The magnetization curve of the spin-(1, ½, ½, ½) Heisenberg ladder with columnar dimerization

Each cell n ∈ ℤ has spins aₙ, bₙ, cₙ and dₙ of lengths 1, ½, ½ and ½ (ħ = 1), and

H = H₀ − h Sᶻ_total, with H₀ = Σₙ [aₙ·cₙ + bₙ·dₙ + 0.75 (cₙ·aₙ₊₁ + dₙ·bₙ₊₁) + 0.5 (aₙ·bₙ + cₙ·dₙ)].

Bound M, the ground state's Sᶻ per cell, for h ≥ 0.

Bounds on energies, M and h are rounded outwards (lower ones down, upper ones up). Widths come from the printed bounds.

Let e(h) be the ground-state energy per cell. At h = 1, the translates of

K = a₁·c₁ + b₁·d₁ + 0.75 c₁·a₂ + 0.75 d₁·b₂ + 0.38 a₁·b₁ + 0.12 a₂·b₂ + 0.5 c₁·d₁ − 0.68 aᶻ₁ − 0.32 aᶻ₂ − 0.6 bᶻ₁ − 0.4 bᶻ₂ − cᶻ₁ − dᶻ₁

add up to H. The lowest sectors of K begin at −2.684 for total Sᶻ = 0 (36 states), −3.066 for 1 (30), −3.065 for 2 (17) and −2.408 for 3 (6). So e(1) ≥ −3.066.

Below, L ≤ e comes in the same way from clusters of up to ten spins, with optimized weights. These are separate certificates, which are not printed, and L(1) = −2.922 improves on the bound from K. A matrix-product state with ⟨H₀⟩ ≤ ε and magnetization m (both rounded safely) gives e ≤ U = ε − hm, rounded up. Reversing all spins shows that M ≥ 0 for h > 0. A ground state at h is a trial state at h′, so (h′ − h)M ≤ U(h) − L(h′), and the best h′ on each side gives the last column. A cluster certificate proves M = 2.5 for h > 2.975.

h | ε | m | U | L | proved M
0 | −2.3659 | 0.5 | −2.3659 | −2.421 | within ±0.55
0.25 | −2.3659 | 0.5 | −2.4909 | −2.52 | 0.27 to 0.57
0.5 | −2.3659 | 0.5 | −2.6159 | −2.642 | 0.38 to 0.62
0.75 | −2.3659 | 0.5 | −2.7409 | −2.775 | 0.44 to 0.73
1 | −2.2446 | 0.627 | −2.8716 | −2.922 | 0.46 to 0.93
1.25 | −2.0261 | 0.8222 | −3.0538 | −3.111 | 0.55 to 1.12
1.5 | −1.7624 | 1.0136 | −3.2828 | −3.333 | 0.72 to 1.33
1.75 | −1.3972 | 1.2379 | −3.5635 | −3.613 | 0.92 to 1.52
2 | −0.9062 | 1.5 | −3.9062 | −3.943 | 1.17 to 1.73
2.25 | −0.5038 | 1.6859 | −4.297 | −4.337 | 1.41 to 1.91
2.5 | 0.0056 | 1.9008 | −4.7464 | −4.774 | 1.63 to 2.12
2.75 | 0.5409 | 2.1044 | −5.2462 | −5.274 | 1.88 to 2.27
3 | 1.6875 | 2.5 | −5.8125 | −5.8125 | 2.5

The trial states stay at m ≈ 1/2 (1/5 of saturation) from h = 0 to 0.75, but with U − L up to 0.0551 there, M is held only loosely. The trial state at h = 0 has, averaged over n, ⟨aᶻₙ⟩ = 0.746, ⟨bᶻₙ⟩ = −0.282, ⟨cᶻₙ⟩ = −0.294, ⟨dᶻₙ⟩ = 0.330, ⟨aₙ·cₙ⟩ = −0.786, ⟨bₙ·dₙ⟩ = −0.474, ⟨cₙ·aₙ₊₁⟩ = −0.603, ⟨dₙ·bₙ₊₁⟩ = −0.306, ⟨aₙ·bₙ⟩ = −0.595 and ⟨cₙ·dₙ⟩ = −0.251.

At h = 0.5, the rows 0 and 1 give (−2.421 + 2.6159)/0.5 ≤ M ≤ (−2.6159 + 2.922)/0.5. That interval depends on the cluster (a run of sites in the order a₁, b₁, c₁, d₁, a₂, …) as follows.

best of up to three clusters of each length, by the sum of both L | L(0) | L(1) | M(0.5) | width, as a part of saturation | time
a₁…b₂ | −2.562 | −3.066 | 0.10 to 0.91 | 32% | 0.1 s
c₁…a₃ | −2.467 | −3.087 | 0.29 to 0.95 | 26% | 0.3 s
a₁…d₂ | −2.451 | −2.956 | 0.32 to 0.69 | 15% | 0.5 s
d₁…d₃ | −2.429 | −2.956 | 0.37 to 0.69 | 13% | 1 s
first table (up to 10 spins) | −2.421 | −2.922 | 0.38 to 0.62 | 9.6% | 3 s

The rounded table can't prove an exactly flat plateau, but it limits how wide one can be. A state of magnetization M has ⟨H₀⟩ ≥ L + hM for every row of the first table. To be a ground state it must lie at or below every trial energy, which is possible only between the fields listed here for chosen values of M.

M | ⟨H₀⟩ ≥ | lowest h | highest h
1/2 | −2.392 | 0 | (−2.0261 + 2.392)/(0.8222 − 0.5) ≤ 1.14
3/2 | −0.943 | (−0.943 + 1.3972)/(1.5 − 1.2379) ≥ 1.73 | (−0.5038 + 0.943)/(1.6859 − 1.5) ≤ 2.37